Quantum bond vibrations in coronene, C₂₄H₁₂

In a Su–Schrieffer–Heeger model without Coulomb terms, 24 π electrons in all, each of spin ½, move on 24 carbon atoms, bonded along 1–2–3–4–5–6–7–8–9–10–11–12–13–14–15–16–17–18–19–20–21–22–23–24–15, 1–18, 3–20, 6–21, 9–22, 12–23, 19–24. The one-electron matrix h has −t on each of the 30 bonds, and each t is the coordinate of its own untruncated oscillator, with the potential (t − 1)²/κ and the quantum ω. In units of an unstrained bond's hopping, κ = 1 and ω = 0.1. Enclose the ground energy E, counted from the free oscillators' zero-point energy.

Bounds are rounded outwards (lower ones down, upper ones up), and both terms of a bond's energy are rounded so as to lower it. The tables' gaps come from the printed numbers.

At t = 1, det(x + h) = (x − 1)³(x + 1)³(x³ − 4x − 2)²(x³ − 4x + 2)²(x³ + 3x² − x − 5)(x³ − 3x² − x + 5). The occupied Hückel levels are −2.675, −2.214, −2.214, −1.675, −1.675, −1.539, −1.214, −1.000, −1.000, −1.000, −0.539, −0.539, which before rounding give −34.572. A Lewis structure that doubles 1–2, 3–20, 4–5, 6–21, 7–8, 9–22, 10–11, 12–23, 13–14, 15–24, 16–17, 18–19, at t = 2, gives E ≤ −12·3 = −36.

At any geometry the electrons' energy is at least −tr|X|, with X = h − μ, and tr|X| ≤ tr(A + XA⁻¹X)/2 for every matrix A > 0. That is quadratic in the t's, so H lies above a set of softened harmonic oscillators. For μ = 0 and a diagonal A, each atom adds −A/2. A bond gains −ct², with c the mean of 1/A on its two atoms, and its ground energy is −c/(1 − κc) + (ω/2)(√(1 − κc) − 1).
A = 2.6, as in McClelland's bound, gives E ≥ −24·1.3 − 30(0.625 + 0.0108) = −50.274. Better, take A = 2.4 on the twelve atoms with two bonds and 2.8 on the twelve atoms with three bonds:
six bonds of type 2–2: c = 5/12, 1 − κc = 7/12, energy −0.7143 − 0.0119
twelve bonds of type 2–3: c = 65/168, 1 − κc = 103/168, energy −0.6311 − 0.0109
twelve bonds of type 3–3: c = 5/14, 1 − κc = 9/14, energy −0.5556 − 0.01
So E ≥ −(12·2.4 + 12·2.8)/2 − 6·0.7262 − 12·0.642 − 12·0.5656 = −50.0484.

From above, relaxing the bonds to t = 1 + κp, with p the bond order, moves the levels to −4.14, −3.48, −3.48, −2.66, −2.66, −2.44, −1.79, −1.78, −1.62, −1.62, −0.93, −0.93, at an elastic cost of 10.268. From the unrounded levels, that determinant gives E ≤ −44.792, and mixing in states with one phonon and one electron–hole pair gives E ≤ −44.911 (70 ms). The unrounded levels' HOMO–LUMO gap goes from 1.078 to 1.870. The tables give upper minus lower bound relative to the upper bound's gain over Hückel, here 10.339. The choice A = |X|, with μ at the Fermi level, makes the inequality exact at one geometry. At the relaxed one its diagonal is 2.15, 2.15, 2.45, 2.15, 2.15, 2.45, 2.15, 2.15, 2.45, 2.15, 2.15, 2.45, 2.15, 2.15, 2.45, 2.15, 2.15, 2.45, 2.43, 2.43, 2.43, 2.43, 2.43, 2.43. The first two rows are worked above, and each later bound is a separate certificate with a full matrix A.
A | E ≥ | gap
a number | −50.274 | 52%
by number of bonds | −50.0484 | 50%
|X| with every t ≈ 1.58 | −45.662 | 7.3%
|X| at the relaxed geometry | −45.275 | 3.5%
optimized (10 ms) | −45.269 | 3.5%

At the relaxed geometry the comparison potential touches the true one and is convex, so for classical nuclei that geometry is the global minimum (to 10⁻⁶ in energy). The optimized A leaves frequencies of 0.56 to 0.80 times ω. Against the determinant it loses 0.477, 1.2% of that in the potential's minimum and 98.8% in zero-point energy, while the phonon admixture gains 0.119. Uncertified:
bonds | Hückel p | relaxed t | mean t in the lower bound
1–2, 4–5, 7–8, 10–11, 13–14, 16–17 | 0.75 | 1.78 | 1.77
1–18, 2–3, 3–4, 5–6, 6–7, 8–9, 9–10, 11–12 and 4 more | 0.54 | 1.51 | 1.51
3–20, 6–21, 9–22, 12–23, 15–24, 18–19 | 0.54 | 1.58 | 1.57
19–20, 19–24, 20–21, 21–22, 22–23, 23–24 | 0.52 | 1.50 | 1.50

one change | range of relaxed t | E ≥, relaxed A | E ≥, optimized A | E ≤ | gap
ω = 0.03 | as above | −44.937 | −44.937 | −44.829 | 1.1%
ω = 0.3 | as above | −46.240 | −46.189 | −45.116 | 10%
ω = 0.5 | as above | −47.205 | −47.073 | −45.288 | 17%
ω = 1 | as above | −49.617 | −49.161 | −45.634 | 32%
κ = 0.1 | 1.05 to 1.07 | −35.653 | −35.653 | −35.608 | 4.3%
κ = 0.2 | 1.10 to 1.15 | −36.730 | −36.730 | −36.643 | 4.2%
κ = 0.3 | 1.16 to 1.23 | −37.804 | −37.803 | −37.677 | 4.1%
κ = 1.2 | 1.60 to 1.94 | −47.402 | −47.394 | −46.981 | 3.3%
κ = 1.5 | 1.73 to 2.20 | −50.592 | −50.581 | −50.090 | 3.2%